Quantum bond vibrations in a C₁₈H₁₂⁻ skeleton with one four-membered ring, one six-membered ring and two seven-membered rings

In a Su–Schrieffer–Heeger model without Coulomb terms, 19 π electrons in all, each of spin ½, move on 18 carbon atoms, bonded along 1–2–3–4–5–6–7–8–9–10–11–12–13–14–15–16–1, 3–13, 6–12, 7–18–17–8. The one-electron matrix h has −t on each of the 21 bonds, and each t is the coordinate of its own untruncated oscillator, with the potential (t − 1)²/κ and the quantum ω. In units of an unstrained bond's hopping, κ = 1 and ω = 0.05. Enclose the ground energy E, counted from the free oscillators' zero-point energy.

Bounds are rounded outwards (lower ones down, upper ones up), and both terms of a bond's energy are rounded so as to lower it. The tables' gaps come from the printed numbers.

At t = 1, det(x + h) = x¹⁸ − 21x¹⁶ + 178x¹⁴ − 788x¹² − 4x¹¹ + 1969x¹⁰ + 42x⁹ − 2794x⁸ − 152x⁷ + 2139x⁶ + 228x⁵ − 768x⁴ − 130x³ + 88x² + 16x − 1. The occupied Hückel levels are −2.503, −2.197, −1.732, −1.607, −1.385, −1.204, −0.933, −0.414, −0.050, 0.269, the last singly, which before rounding give −23.785. A Lewis structure that doubles 1–16, 2–3, 4–5, 6–7, 8–9, 10–11, 12–13, 14–15, at t = 2, gives E ≤ −8·3 = −24.

At any geometry the electrons' energy is at least −tr|X| + μ, with X = h − μ, and tr|X| ≤ tr(A + XA⁻¹X)/2 for every matrix A > 0. That is quadratic in the t's, so H lies above a set of softened harmonic oscillators. For μ = 0 and a diagonal A, each atom adds −A/2. A bond gains −ct², with c the mean of 1/A on its two atoms, and its ground energy is −c/(1 − κc) + (ω/2)(√(1 − κc) − 1).
A = 2.5, as in McClelland's bound, gives E ≥ −18·1.25 − 21(0.6667 + 0.0057) = −36.6204. Better, take A = 2.4 on the twelve atoms with two bonds and 2.8 on the six atoms with three bonds:
eight bonds of type 2–2: c = 5/12, 1 − κc = 7/12, energy −0.7143 − 0.006
eight bonds of type 2–3: c = 65/168, 1 − κc = 103/168, energy −0.6311 − 0.0055
five bonds of type 3–3: c = 5/14, 1 − κc = 9/14, energy −0.5556 − 0.005
So E ≥ −(12·2.4 + 6·2.8)/2 − 8·0.7203 − 8·0.6366 − 5·0.5606 = −36.4582.

From above, relaxing the bonds to t = 1 + κp, with p the bond order, moves the levels to −3.83, −3.36, −2.75, −2.62, −2.24, −1.87, −1.58, −0.73, −0.19, 0.41, at an elastic cost of 7.113. From the unrounded levels, that determinant gives E ≤ −30.813, and mixing in states with one phonon and one electron–hole pair gives E ≤ −30.869 (30 ms). The tables give upper minus lower bound relative to the upper bound's gain over Hückel, here 7.084. The choice A = |X|, with μ at the Fermi level, makes the inequality exact at one geometry, but here μ lies on the half-filled level, so |X| is singular. The first two rows are worked above, and the last bound is a separate certificate with a full matrix A.
A | E ≥ | gap
a number | −36.6204 | 81%
by number of bonds | −36.4582 | 79%
optimized (0.3 s) | −31.388 | 7.3%

The optimized A leaves frequencies of 0.03 to 0.81 times ω. Against the determinant it loses 0.575, 57% of that in the potential's minimum and 43% in zero-point energy, while the phonon admixture gains 0.056. Uncertified:
bonds | relaxed t | mean t in the lower bound
1–2 | 1.76 | 1.69
1–16 | 1.54 | 1.57
2–3 | 1.44 | 1.48
3–4 | 1.58 | 1.56
3–13 | 1.51 | 1.49
4–5 | 1.70 | 1.71
5–6 | 1.53 | 1.54
6–7 | 1.59 | 1.55
6–12 | 1.46 | 1.47
7–8 | 1.11 | 1.20
7–18 | 1.61 | 1.55
8–9 | 1.77 | 1.70
8–17 | 1.51 | 1.47
9–10 | 1.49 | 1.54
10–11 | 1.77 | 1.72
11–12 | 1.49 | 1.50
12–13 | 1.57 | 1.55
13–14 | 1.48 | 1.49
14–15 | 1.68 | 1.67
15–16 | 1.64 | 1.59
17–18 | 1.61 | 1.62

one change | range of relaxed t | E ≥, optimized A | E ≤ | gap
ω = 0.03 | as above | −31.290 | −30.847 | 6.3%
ω = 0.3 | as above | −32.522 | −31.092 | 20%
ω = 0.5 | as above | −33.315 | −31.232 | 28%
ω = 1 | as above | −35.063 | −31.503 | 46%
κ = 0.1 | 1.02 to 1.07 | −24.566 | −24.488 | 11%
κ = 0.2 | 1.04 to 1.14 | −25.316 | −25.193 | 8.7%
κ = 0.3 | 1.06 to 1.22 | −26.063 | −25.898 | 7.8%
κ = 1.2 | 1.11 to 1.96 | −32.962 | −32.301 | 7.8%
κ = 1.5 | 1.19 to 2.29 | −35.357 | −34.469 | 8.3%